Density-matrix bounds for the acrolein radical anion (H₂CCHCHO⁻) as it twists about C1–C2, (7e, 6o)

The model geometry is planar Cs, with these bond lengths in Å: C1–C2 1.40; C2–C3 1.42; C3–O 1.26; C1–H1 1.09; C1–H2 1.09; C2–H3 1.10; C3–H4 1.13. Angles: C3–C2–C1 127°, O–C3–C2 128°, H3–C2–C1 118°, H1–C1–C2 122°, H2–C1–C2 121°, H4–C3–C2 113°. Dihedrals: O–C3–C2–C1 180°, C3–C2–C1–H1 180°. From there the two halves turn rigidly about C1–C2, until the dihedral H1–C1–C2–C3 is θ = 180°, 160°, 140°, 125°, 110°, 100° and 90°. At each point H is the Coulomb Hamiltonian of 7 electrons in the 6 natural orbitals of a doublet CASSCF/6-31G solution, with 12 inner orbitals kept full. This finite model is defined by its integrals in double precision, and its lower bounds say nothing about the continuum.

Orbitals at 180° (main atomic weights):
1: π(C2–C3, C3–O); O 2p 47%, C3 2p 41%
2: σ(C1–C2); C2 2p 37%, C1 2p 37%
3: π(C1–C2); C2 2p 40%, C1 2p 40%
4: π*(C1–C2, C3–O); C1 2p 42%, O 2p 23%, C3 2p 23%
5: π*(C–C, C–O); C2 2p 38%, C3 2p 34%
6: σ*(C1–C2); C2 2p 28%, C1 2p 27%, C1 2s 23%

E(θ) is H's lowest doublet eigenvalue, in millihartree (mEh) from −190.629 hartree. The correlation energy will mean its depth below Φ, the high-spin determinant of these orbitals with most weight in that state. How do the lower bounds hold up along this path, and what do they prove about its shape?

Energy bounds are rounded outwards (lower ones down, upper ones up). The gaps and percentages that follow come from the printed numbers.

⟨H⟩ is linear in the one- and two-electron density matrices (the moments), so its minimum under conditions that every state obeys is a lower bound, here certified in interval arithmetic. The minimizing moments are called the optimum. With annihilators a, occupations n = a†a and their total N, ⟨B†B⟩ ≥ 0 for any linear combination B of monomials aa (D), a†a† (Q) or a†a (G). For aaa (T1) or a†aa (T2), the three-electron terms cancel in ⟨B†B + BB†⟩ ≥ 0. With S_z = S = 1/2, the sum rules are ⟨X(N↑ − 4)⟩ = ⟨X(N↓ − 3)⟩ = ⟨XS₊⟩ = 0 for X = 1 or a†a.

Full CI gives the trial state Ψ, which is numerically exact, so the gaps below are the lower bounds' own slack.
θ | natural occupations | weight of Φ | correlation energy | E ≤
180° | 1.99 1.98 1.95 1.01 0.06 0.02 | 0.95 | 59.5 | −59.400
160° | 1.98 1.98 1.95 1.01 0.06 0.02 | 0.95 | 59.1 | −55.106
140° | 1.98 1.98 1.95 1.01 0.06 0.02 | 0.95 | 56.7 | −43.620
125° | 1.98 1.98 1.95 1.01 0.06 0.02 | 0.95 | 52.2 | −32.453
110° | 1.99 1.99 1.95 1.00 0.06 0.02 | 0.96 | 45.8 | −21.916
100° | 1.99 1.99 1.95 1.00 0.06 0.01 | 0.96 | 42.8 | −17.503
90° | 1.99 1.99 1.95 1.00 0.06 0.01 | 0.96 | 42.1 | −16.068

Lower bounds, with each gap as a share of the correlation energy:
θ | DQ | DQG | DQG+T1 | DQG+T1+T2
180° | −155.3 (161%) | −62.29 (4.9%) | −59.928 (0.89%) | −59.474 (0.12%)
160° | −147.9 (157%) | −58.03 (4.9%) | −55.625 (0.88%) | −55.177 (0.12%)
140° | −125.6 (145%) | −46.55 (5.2%) | −44.112 (0.87%) | −43.679 (0.10%)
125° | −102.1 (133%) | −35.32 (5.5%) | −32.924 (0.90%) | −32.498 (0.086%)
110° | −79.2 (125%) | −24.78 (6.3%) | −22.386 (1.0%) | −21.946 (0.066%)
100° | −68.7 (120%) | −20.11 (6.1%) | −17.967 (1.1%) | −17.522 (0.044%)
90° | −63.7 (113%) | −18.40 (5.5%) | −16.476 (0.97%) | −16.080 (0.029%)
mean seconds | 0.5 | 0.7 | 1.2 | 7.1

Next is the DQG optimum, uncertified. An eigenvalue is the least value of a condition's mean square over B with coefficients of norm 1 (– if above −10⁻⁵).
θ | DQG gap | largest difference from Ψ's occupations | T1 eigenvalue | T2 eigenvalue | gap closed by T1
180° | 2.89 | 0.0063 | −0.0056 | −0.0059 | 82%
160° | 2.924 | 0.0064 | −0.0057 | −0.0060 | 82%
140° | 2.93 | 0.0062 | −0.0053 | −0.0055 | 83%
125° | 2.867 | 0.0053 | −0.0040 | −0.0051 | 84%
110° | 2.864 | 0.0040 | −0.0031 | −0.0053 | 84%
100° | 2.607 | 0.0046 | −0.0032 | −0.0050 | 82%
90° | 2.332 | 0.0045 | −0.0031 | −0.0046 | 83%

At 180°, Ψ has the leading weights |222100⟩ 0.946, |221110⟩ 0.022, |220120⟩ 0.0083 (digits are occupations of that point's natural orbitals, in order). The DQG optimum violates T2, for example on orbitals 1 [π(C2–C3, C3–O)] and 4 [π*(C1–C2, C3–O)]. For B = a†₁↑a₄↓a₁↓ (braces are anticommutators), {B†, B} = (1−n₁↑)n₁↓n₄↓ + n₁↑(1−n₁↓)(1−n₄↓) = n₁↑ − n₁↑n₁↓ − n₁↑n₄↓ + n₁↓n₄↓ has the mean 0.0010 in Ψ, but −0.0013 in that optimum. Alone, this inequality gives E ≥ −62.23, closing 2.1% of the gap.

That optimum also violates T1, for example on orbitals 1 [π(C2–C3, C3–O)], 3 [π(C1–C2)], 4 [π*(C1–C2, C3–O)] and 5 [π*(C–C, C–O)]. Take B₁ = a₄↑a₃↓a₁↓ and B₂ = a₅↑a₄↓a₁↓.
rounded mean of | Ψ | DQG
{B₁†, B₁} = n₁↓n₃↓n₄↑ + (1−n₁↓)(1−n₃↓)(1−n₄↑) = 1 − n₁↓ − n₃↓ − n₄↑ + n₁↓n₃↓ + n₁↓n₄↑ + n₃↓n₄↑ | 0.9564 | 0.9567
{B₂†, B₂} = n₁↓n₄↓n₅↑ + (1−n₁↓)(1−n₄↓)(1−n₅↑) | 0.0172 | 0.0141
{B₁†, B₂} = [n₁↓ + (1−n₁↓)]a†₃↓a†₄↑a₅↑a₄↓ = a†₃↓a†₄↑a₅↑a₄↓ | −0.1194 | −0.1239
In the last column the cross term's size exceeds the Cauchy–Schwarz limit √(0.9567×0.0141) = 0.1161. For B = B₁ + 7B₂, ⟨B†B + BB†⟩ = 0.9567 + 49×0.0141 − 14×0.1239 = −0.0870, against 0.1276 in Ψ. Alone, this 2×2 block gives E ≥ −62.24, closing 1.7% of the gap.

At 140°, where the DQG gap is largest in mEh, Ψ has the leading weights |222100⟩ 0.948, |221110⟩ 0.018, |220120⟩ 0.0090. The DQG optimum violates T2, for example on orbitals 1 [π(C2–C3, C3–O)], 3 [π(C1–C2)], 4 [mixed] and 5 [π*(C2–C3, C3–O)]. Take B₁ = a†₄↑a₅↓a₄↓, B₂ = a†₅↑a₅↓a₃↓ and B₃ = a†₅↑a₄↓a₁↓.
rounded mean of | Ψ | DQG
{B₁†, B₁} = (1−n₄↑)n₄↓n₅↓ + n₄↑(1−n₄↓)(1−n₅↓) = n₄↑ − n₄↑n₄↓ − n₄↑n₅↓ + n₄↓n₅↓ | 0.9573 | 0.9568
{B₂†, B₂} = n₃↓(1−n₅↑)n₅↓ + (1−n₃↓)n₅↑(1−n₅↓) | 0.0147 | 0.0132
{B₃†, B₃} = n₁↓n₄↓(1−n₅↑) + (1−n₁↓)(1−n₄↓)n₅↑ | 0.0074 | 0.0078
{B₁†, B₂} = −[n₅↓ + (1−n₅↓)]a†₄↓a†₅↑a₄↑a₃↓ = −a†₄↓a†₅↑a₄↑a₃↓ | 0.1077 | 0.1141
{B₁†, B₃} = −[n₄↓ + (1−n₄↓)]a†₅↑a†₅↓a₄↑a₁↓ = −a†₅↑a†₅↓a₄↑a₁↓ | −0.0076 | −0.0170
{B₂†, B₃} = [(1−n₅↑) + n₅↑]a†₃↓a†₅↓a₄↓a₁↓ = a†₃↓a†₅↓a₄↓a₁↓ | 0.0026 | 0.0021
For B = B₁ − 7B₂ + 3B₃, the last column gives ⟨B†B + BB†⟩ = 0.9568 + 49×0.0132 + 9×0.0078 − 14×0.1141 − 6×0.0170 − 42×0.0021 = −0.1138, against 0.0816 in Ψ. Alone, this 3×3 block gives E ≥ −46.49, closing 2.0% of the gap.

That optimum also violates T1, for example on orbitals 1 [π(C2–C3, C3–O)], 3 [π(C1–C2)], 4 [mixed] and 5 [π*(C2–C3, C3–O)]. Take B₁ = a₅↓a₄↑a₃↓ and B₂ = a₅↓a₃↓a₁↑.
rounded mean of | Ψ | DQG
{B₁†, B₁} = n₃↓n₄↑n₅↓ + (1−n₃↓)(1−n₄↑)(1−n₅↓) = 1 − n₃↓ − n₄↑ − n₅↓ + n₃↓n₄↑ + n₃↓n₅↓ + n₄↑n₅↓ | 0.0174 | 0.0171
{B₂†, B₂} = n₁↑n₃↓n₅↓ + (1−n₁↑)(1−n₃↓)(1−n₅↓) | 0.0030 | 0.0005
{B₁†, B₂} = −[n₃↓n₅↓ − (1−n₃↓)(1−n₅↓)]a†₄↑a₁↑ = (1 − n₃↓ − n₅↓)a†₄↑a₁↑ | 0.0046 | 0.0050
In the last column the cross term's size exceeds the Cauchy–Schwarz limit √(0.0171×0.0005) = 0.0029. For B = B₁ − 3B₂, ⟨B†B + BB†⟩ = 0.0171 + 9×0.0005 − 6×0.0050 = −0.0084, against 0.0168 in Ψ. Alone, this 2×2 block gains next to nothing.

At 90°, Ψ has the leading weights |222100⟩ 0.961, |220120⟩ 0.024, |022120⟩ 0.0060. The DQG optimum violates T1, for example on orbitals 2 [σ(C1–C2)], 3 [mixed], 5 [π*(C2–C3, C3–O)] and 6 [σ*(C1–C2)]. Take B₁ = a₆↓a₆↑a₃↓ and B₂ = a₆↑a₅↓a₂↓.
rounded mean of | Ψ | DQG
{B₁†, B₁} = n₃↓n₆↑n₆↓ + (1−n₃↓)(1−n₆↑)(1−n₆↓) = 1 − n₃↓ − n₆↑ − n₆↓ + n₃↓n₆↑ + n₃↓n₆↓ + n₆↑n₆↓ | 0.0290 | 0.0304
{B₂†, B₂} = n₂↓n₅↓n₆↑ + (1−n₂↓)(1−n₅↓)(1−n₆↑) | 0.0014 | −0.0002
{B₁†, B₂} = −[n₆↑ + (1−n₆↑)]a†₃↓a†₆↓a₅↓a₂↓ = −a†₃↓a†₆↓a₅↓a₂↓ | 0.0051 | 0.0066
The last column's −0.0002 for B₂ is already impossible, and the cross term makes it worse. For B = B₁ − 3B₂, ⟨B†B + BB†⟩ = 0.0304 − 9×0.0002 − 6×0.0066 = −0.0110, against 0.0110 in Ψ. Alone, this 2×2 block, the better of two tried, gives E ≥ −18.36, closing 1.7% of the gap.

One point's lower bound and another's upper bound enclose E(90°) − E(180°), which the trial energies put at 43.332.
conditions | at least | at most | width over that
DQG | −18.40 − (−59.400) = 41 | −16.068 − (−62.29) = 46.222 | 12%
DQG+T1 | −16.476 − (−59.400) = 42.924 | −16.068 − (−59.928) = 43.86 | 2.2%
DQG+T1+T2 | −16.080 − (−59.400) = 43.32 | −16.068 − (−59.474) = 43.406 | 0.20%
DQG proves that 180° is the lowest of these points in this orbital space, whereas DQ cannot rule out 160°, 140°, 125°, 110°, 100° or 90°.